Fermions at fillings 1/3, 4/9 and 3/5 of the lowest Landau level, with V₁ = 1 and V₃ = 0.1

Spin-polarized fermions on the infinite plane are confined to the lowest Landau level, with ν particles per flux quantum. A pair with relative angular momentum m costs Vₘ, with V₁ = 1 and V₃ = 0.1, and all others zero. We bound e, the least energy per particle, in this projected model.

Bounds are rounded outwards: lower ones down, and upper ones (the trial states' energies) up. Gaps and percentages come from the printed numbers.

The guiding centres Rⱼ have a structure factor s = ⟨|Σⱼ exp(ik·Rⱼ)|²⟩/N ≥ 0, averaged over angles and without the mean density's peak. Write x = k² and [f] = ∫s f exp(−x/2) dx. A particle has on average aₘ = 2ν − 2(−1)ᵐ + [Lₘ] ≥ 0 partners of relative angular momentum m, with Laguerre's Lₘ(x). The statistics make aₘ = 0 for even m. Pairs of holes can't be negative in number either, so aₘ ≥ 8 − 4/ν for odd m. With U = L₁ + 0.1L₃ = 11/10 − (13/10)x + (3/20)x² − (1/60)x³, e = ½ΣVₘaₘ = 1.1ν + 1.1 + [U]/2. Since s ≥ 0, any W ≤ U has [W] ≤ [U]. A certificate is a W whose moment the constraints bound from below. Interval arithmetic proves each inequality for all x > 0.

Those are the pair constraints. For three-fermion operators O, ⟨O†O + OO†⟩ ≥ 0 gives matrix conditions on the same unknowns. T2 is for a pair with odd m and a hole with angular momentum j about it, up to some m + j. Its diagonal is aₘ/4 + [ψ] ≥ 1, where ψ = 2(i!/(i + l)!) xˡ Lᵢ⁽ˡ⁾(x)² exp(−x/2), i = min(m, j) and l = |m − j|. T1 is for three particles, up to some total angular momentum, and starts with 3a₁ + a₃ ≥ 16 − 16/(3ν).

ν = 1/3. Use T2 for m = 1 and j = 2, with ψ = x(2 − x)² exp(−x/2). The optimum with pair constraints alone violates it, with a₁/4 + [ψ] = 0.851.
W = −0.3655L₀ + 0.8462L₁ − 0.1905L₂ − 0.0373L₄ + 0.1684ψ = 0.2529 − 0.316x − 0.4143x²/2 + 0.1492x³/6 − 0.0373x⁴/24 + 0.1684ψ ≤ U

x | 0.5 | 1 | 2.1 | 3.7 | 7 | 9.7 | 15
U | 0.485 | −0.067 | −1.123 | −2.501 | −6.367 | −12.61 | −40.90
W | 0.194 | −0.145 | −1.123 | −2.501 | −6.422 | −12.61 | −45.61

So [W] = −2.7106 − 0.5058ν + 0.8041a₁ + 0.1684(a₁/4 + [ψ] − 1), and e ≥ 22/15 − 1.4396 = 203/7500.

ν = 4/9. Take W = U.

So [W] = −25/9 + 0.7a₁ + 0.1(3a₁ + a₃ − 4), and e ≥ 143/90 − 25/18 = 0.2.

ν = 3/5. Use the same certificate.

So [W] = −422/225 + 0.7(a₁ − 4/3) + 0.1(3a₁ + a₃ − 64/9), and e ≥ 1.76 − 211/225 = 37/45.

Upper bounds come from Hartree–Fock states. Uniform occupation gives 2νΣVₘ, and each density wave adds its direct energy less its exchange. Laughlin's 1/p state has aₘ = 0 for m < p, so its energy is at most the largest that the constraints then allow. Each crystal starts as named and is iterated towards self-consistency, which changes its pattern where marked. Two crystals that converged poorly are left out.

State | ν = 1/3 | ν = 4/9 | ν = 3/5
uniform occupation | 0.734 | 0.978 | 1.320
stripes | 0.328 (period 3.9) | 0.599 (period 3.8) | 1.056 (period 3.8)
triangular Wigner crystal | 0.212 | 0.532 | 0.996 (of holes)
triangular crystal of 2-particle bubbles | 0.531 | 0.689 | 1.142 (of holes)
Laughlin fluid | 0.167 (1/3) | – | –
triangular crystal of 3-particle bubbles | – | 0.613 (relaxed to another pattern) | –
domains of Laughlin's 1/3 and 2/3 | – | 0.675 | 1.071

Optimized lower bounds follow, first from the pair constraints up to a given m, and last with one group of them left out.

Constraints | ν = 1/3 | ν = 4/9 | ν = 3/5 | Time
m ≤ 3 | 0 | 0 | 0.733 | <0.01 s
m ≤ 5 | 0 | 0.159 | 0.792 | 0.03 s
m ≤ 7 | 0 | 0.162 | 0.792 | 0.04 s
m ≤ 11 | 0.013 | 0.169 | 0.800 | 0.05 s
m ≤ 15 | 0.018 | 0.169 | 0.801 | 0.07 s
m ≤ 19 | 0.018 | 0.169 | 0.801 | 0.07 s
pairs and T1 to 15 | 0.018 | 0.205 | 0.822 | 0.1 s
pairs and T2 to 4 | 0.030 | 0.178 | 0.801 | 0.09 s
pairs and T2 to 10 | 0.066 | 0.320 | 0.846 | 0.5 s
pairs and T1 to 15 and T2 to 16 | 0.070 | 0.327 | 0.851 | 1.3 s
m ≤ 19 without aₘ ≥ 0 | −0.316 | 0.103 | 0.801 | –
m ≤ 19 without hole pairs | – | – | 0.690 | –

With gaps relative to the best trial energy:
At ν = 1/3, 0.070 ≤ e ≤ 0.167 (58%); T1 and T2 close 35% of the gap that pairs leave.
At ν = 4/9, 0.327 ≤ e ≤ 0.532 (39%); T1 and T2 close 44% of the gap that pairs leave.
At ν = 3/5, 0.851 ≤ e ≤ 0.996 (15%); T1 and T2 close 26% of the gap that pairs leave.

The first amplitudes at the relaxations' optima are uncertified, and 0 means under 0.0005.

m | 1 | 3 | 5 | 7
ν = 1/3: aₘ with pair constraints | 0 | 0.38 | 4.98 | 0.84
with T1 and T2 | 0 | 1.40 | 2.76 | 1.33
ν = 4/9: aₘ with pair constraints | 0 | 3.39 | 3.17 | 0
with T1 and T2 | 0.35 | 3.09 | 1.89 | 0.93
in the best trial state | 0.83 | 2.32 | 2.05 | 1.29
ν = 3/5: aₘ with pair constraints | 1.33 | 2.69 | 4.23 | 1.37
with T1 and T2 | 1.37 | 3.34 | 2.49 | 1.80
in the best trial state | 1.72 | 2.68 | 2.74 | 2.19